NO¹⁴⁺ at a bond length of 0.5, 3pσ state: a lower bound for an excited state, by cutting at its nodes

An electron moves around two fixed nuclei on the z axis: A, of charge 8, at z = −0.25, and B, of charge 7, at z = 0.25. Its distances are a from A and b from B. In atomic units, without the constant Coulomb energy between A and B,
  H = −∇²/2 + V, with V = −8/a − 7/b.
Use the prolate spheroidal coordinates λ = 2(a + b) and μ = 2(a − b), and let p = λ² − μ², so that λ ≥ 1, −1 ≤ μ ≤ 1 and V = 4μ/p − 60λ/p. The eigenfunctions with angular momentum 0 about the axis can be taken to be a function of λ times a function of μ. E is the energy of the one with one node in λ and one node in μ, named here by its united-atom limit. Numerically, E ≈ −13.8339 (computed). The task is to prove E ≥ −13.84 without a basis set.

On functions of λ and μ, 0.125p(H + 13.84) acts as the sum of
  L = −(λ² − 1)∂²/∂λ² − 2λ∂/∂λ + 1.73λ² − 7.5λ and
  M = −(1 − μ²)∂²/∂μ² + 2μ∂/∂μ + 0.5μ − 1.73μ².
Let F be L's eigenvalue with one node, and G be M's with one node. If −13.84 is replaced by a higher energy, F + G falls, because p > 0, and it vanishes at E. So the claim is that F + G ≥ 0. Numerically F ≈ −0.98420 and G ≈ 0.98782, so the two lower bounds can afford to lose 0.00362 between them.

To bound an eigenvalue with n nodes, cut the range at any n points. Vanishing there is n conditions, so by the min–max principle the eigenvalue is at least the lowest of the pieces' own lowest eigenvalues, for functions that vanish at the cuts. Nothing is lost if the cuts are at the true nodes. By Barta's inequality, a piece's lowest eigenvalue is at least the infimum of w = Lφ/φ, or Mφ/φ, for any smooth φ that is positive inside it. Take φ to be exp(−S) times a factor that vanishes at the cuts, with separate coefficients in S on each piece. Each round works on one variable, and first tries moving its cuts, if any are free to move. If there are none, or that wins back too little of the loss, it adds a term instead. The terms to try are drawn at random from a short list, with some constants sized from the computed mean of λ on its outermost piece. They are judged by the total over the pieces, since moving the cuts can share out a gain. Optimized values are only computed. The losses come from the printed numbers, as does the final percentage, which is rounded up.

A hydrogen-like 3p orbital with this energy has its radial node at r ≈ 0.380. At that distance from the axis in the midplane, λ = √(1 + 16r²), so first cut at λ = 1.8.
On 1 ≤ λ ≤ 1.8, with φ = (1.8 − λ) exp(−αλ),
  w = −α²(λ² − 1) + (2α − 7.5)λ + 1.73λ² − 2α(λ² − 1)/(1.8 − λ) + 2λ/(1.8 − λ).
The best choice is α ≈ 0.681, for which inf w ≈ −2.08.
On λ ≥ 1.8, with φ = (λ − 1.8) exp(−αλ),
  w = −α²(λ² − 1) + (2α − 7.5)λ + 1.73λ² + 2α(λ² − 1)/(λ − 1.8) − 2λ/(λ − 1.8).
The best choice is α ≈ 1.06, for which inf w ≈ −0.46.

First cut μ at the node of the united atom's spherical harmonic, μ = 0.
On −1 ≤ μ ≤ 0, with φ = −μ exp(−αμ),
  w = 2α(1 − μ²)/μ + 2 − α²(1 − μ²) + (0.5 − 2α)μ − 1.73μ².
The best choice is α ≈ 0.000, for which inf w ≈ −0.23.
On 0 ≤ μ ≤ 1, with φ = μ exp(−αμ),
  w = 2α(1 − μ²)/μ + 2 − α²(1 − μ²) + (0.5 − 2α)μ − 1.73μ².
The best choice is α ≈ 0.000, for which inf w ≈ 0.77.

Round 1. The bounds lose 1.1 on F and 1.2 on G, so work on G. The lowest piece is −1 ≤ μ ≤ 0. A piece's level rises as it shrinks, so adjust the cut numerically, towards equal bounds. Rounded, the new cut is at μ = −0.12, and inf w on the pieces is 0.29 and 0.31.

Round 2. The bounds lose 1.1 on F and 0.70 on G, so work on F. The lowest piece is 1 ≤ λ ≤ 1.8. A piece's level rises as it shrinks, so adjust the cut numerically, towards equal bounds. Rounded, the new cut is at λ = 1.67, and inf w on the pieces is −1.27 and −1.30.

Round 3. The bounds lose 0.32 on F and 0.70 on G, so work on G. An attempt to move the cut gains little. The piece whose bound is furthest below its own computed level is −0.12 ≤ μ ≤ 1, where the best S is about 0.122μ, for which w is 2.02, 1.95, 1.75, 1.18 and 0.64 at μ = −0.1, 0.2, 0.4, 0.7 and 0.9. Try another term in S:
  term | inf w on each piece
  ln(2 + μ) | 0.807, 1.027
  1/(2 − μ) | 0.861, 0.907
  1/(2 + μ) | 0.773, 1.010
  ln(1 + μ²) | 0.763, 0.898
Keep ln(2 + μ), which has the highest total, so that S = αμ + β ln(2 + μ).

Round 4. The bounds lose 0.32 on F and 0.18 on G, so work on F. An attempt to move the cut gains little. The piece whose bound is furthest below its own computed level is λ ≥ 1.67, where the best S is about 1.08λ, for which w is 2.91, −0.51, −1.29, 2.77 and 29.87 at λ = 1.8, 2.2, 3.2, 5.6 and 10.3. Try another term in S:
  term | inf w on each piece
  λ³ | −1.204, −1.303
  ln(1 + λ) | −1.180, −0.835
  ln(λ) | −1.183, −0.807
On the unbounded piece, λ² or λ³ would send w to −∞, so neither is ever used there, and the last entry in such a row is just the old bound.
Keep ln(λ), which has the highest total, so that S = αλ + β ln(λ).

Round 5. The bounds lose 0.20 on F and 0.18 on G, so work on F. The lowest piece is 1 ≤ λ ≤ 1.67. A piece's level rises as it shrinks, so adjust the cut numerically, towards equal bounds. Rounded, the new cut is at λ = 1.648, and inf w on the pieces is −1.021 and −1.025.

Round 6. The bounds lose 0.041 on F and 0.18 on G, so work on G. The lowest piece is −1 ≤ μ ≤ −0.12. A piece's level rises as it shrinks, so adjust the cut numerically, towards equal bounds. Rounded, the new cut is at μ = −0.16, and inf w on the pieces is 0.950 and 0.948.

Round 7. The bounds lose 0.041 on F and 0.040 on G, so work on F. An attempt to move the cut gains little. The piece whose bound is furthest below its own computed level is λ ≥ 1.648, where the best S is about 1.24563λ − 0.47 ln(λ), for which w is −0.857, −0.916, −1.024, −0.239 and 6.912 at λ = 1.7, 2.2, 3.2, 5.6 and 10.3. Try another term in S:
  term | inf w on each piece
  λ² | −1.016, −1.025
  ln(5 + λ) | −1.016, −0.986
  λ³ | −1.016, −1.025
  1/(1 + λ) | −1.016, −0.996
  1/λ | −1.015, −0.955
Keep 1/λ, which has the highest total, so that S = αλ + β ln(λ) + γ/λ.

Round 8. The bounds lose 0.031 on F and 0.040 on G, so work on G. An attempt to move the cut gains little. The piece whose bound is furthest below its own computed level is −1 ≤ μ ≤ −0.16, where the best S is about −0.1782μ + 0.63 ln(2 + μ), for which w is 1.003, 0.967, 1.105, 1.274 and 1.417 at μ = −0.96, −0.77, −0.58, −0.4 and −0.23. Try another term in S:
  term | inf w on each piece
  μ⁴ | 1.0069, 0.9681
  μ³ | 0.9643, 0.9715
  1/(2 − μ) | 1.0079, 0.9667
Keep μ⁴, which has the highest total, so that S = αμ + β ln(2 + μ) + γμ⁴.

Round 9. The bounds lose 0.031 on F and 0.020 on G, so work on F. The lowest piece is 1 ≤ λ ≤ 1.648. A piece's level rises as it shrinks, so adjust the cut numerically, towards equal bounds. Rounded, the new cut is at λ = 1.6441, and inf w on the pieces is −0.98565 and −0.98574.

Round 10. The bounds lose 0.0015 on F and 0.020 on G, so work on G. The lowest piece is −0.16 ≤ μ ≤ 1. A piece's level rises as it shrinks, so adjust the cut numerically, towards equal bounds. Rounded, the new cut is at μ = −0.153, and inf w on the pieces is 0.9828 and 0.9814.

Round 11. The bounds lose 0.0015 on F and 0.0064 on G, so work on G. An attempt to move the cut gains little. The piece whose bound is furthest below its own computed level is −0.153 ≤ μ ≤ 1, where the best S is about −0.87847μ + 2.04 ln(2 + μ) − 0.0112μ⁴, for which w is 2.8942, 0.9960, 0.9833, 0.9858 and 0.9820 at μ = −0.1, 0.2, 0.4, 0.7 and 0.9. Try another term in S:
  term | inf w on each piece
  1/(2 + μ) | 0.98617, 0.98735
  μ⁶ | 0.98555, 0.98528
  ln(1 + μ²) | 0.98353, 0.98582
Keep 1/(2 + μ), which has the highest total, so that S = αμ + β ln(2 + μ) + γμ⁴ + δ/(2 + μ).

Round 12. The bounds lose 0.0015 on F and 0.0017 on G, so work on G. The lowest piece is −1 ≤ μ ≤ −0.153. A piece's level rises as it shrinks, so adjust the cut numerically, towards equal bounds. Rounded, the new cut is at μ = −0.1532, and inf w on the pieces is 0.98685 and 0.98697.

The bounds are now about −0.98574 and 0.98685, whose sum is safely positive. So it is enough to prove F ≥ −0.9863 and G ≥ 0.9863. On each piece, try subsets of the terms, and keep the fewest that leave room for rounding. Round their coefficients one at a time, optimizing the rest again. With these rounded coefficients, each piece's inequality is one for a polynomial on an interval, and is proved by Bernstein subdivision:
  1 ≤ λ ≤ 1.6441: φ = (1.6441 − λ) exp(−S) with S = 1.2499λ − 0.56 ln(λ) − 0.15/λ gives w ≥ −0.9863
  λ ≥ 1.6441: φ = (λ − 1.6441) exp(−S) with S = 1.3046λ − 0.752 ln(λ) − 0.33/λ gives w ≥ −0.9863
  −1 ≤ μ ≤ −0.1532: φ = (−0.1532 − μ) exp(−S) with S = −0.5563μ + 1.48 ln(2 + μ) + 0.049μ⁴ + 0.3/(2 + μ) gives w ≥ 0.9863
  −0.1532 ≤ μ ≤ 1: φ = (0.1532 + μ) exp(−S) with S = −1.5187μ + 5.1 ln(2 + μ) − 0.003μ⁴ + 3.7/(2 + μ) gives w ≥ 0.9863
Hence F + G ≥ 0, and E ≥ −13.84, which is within 0.045% of the computed E.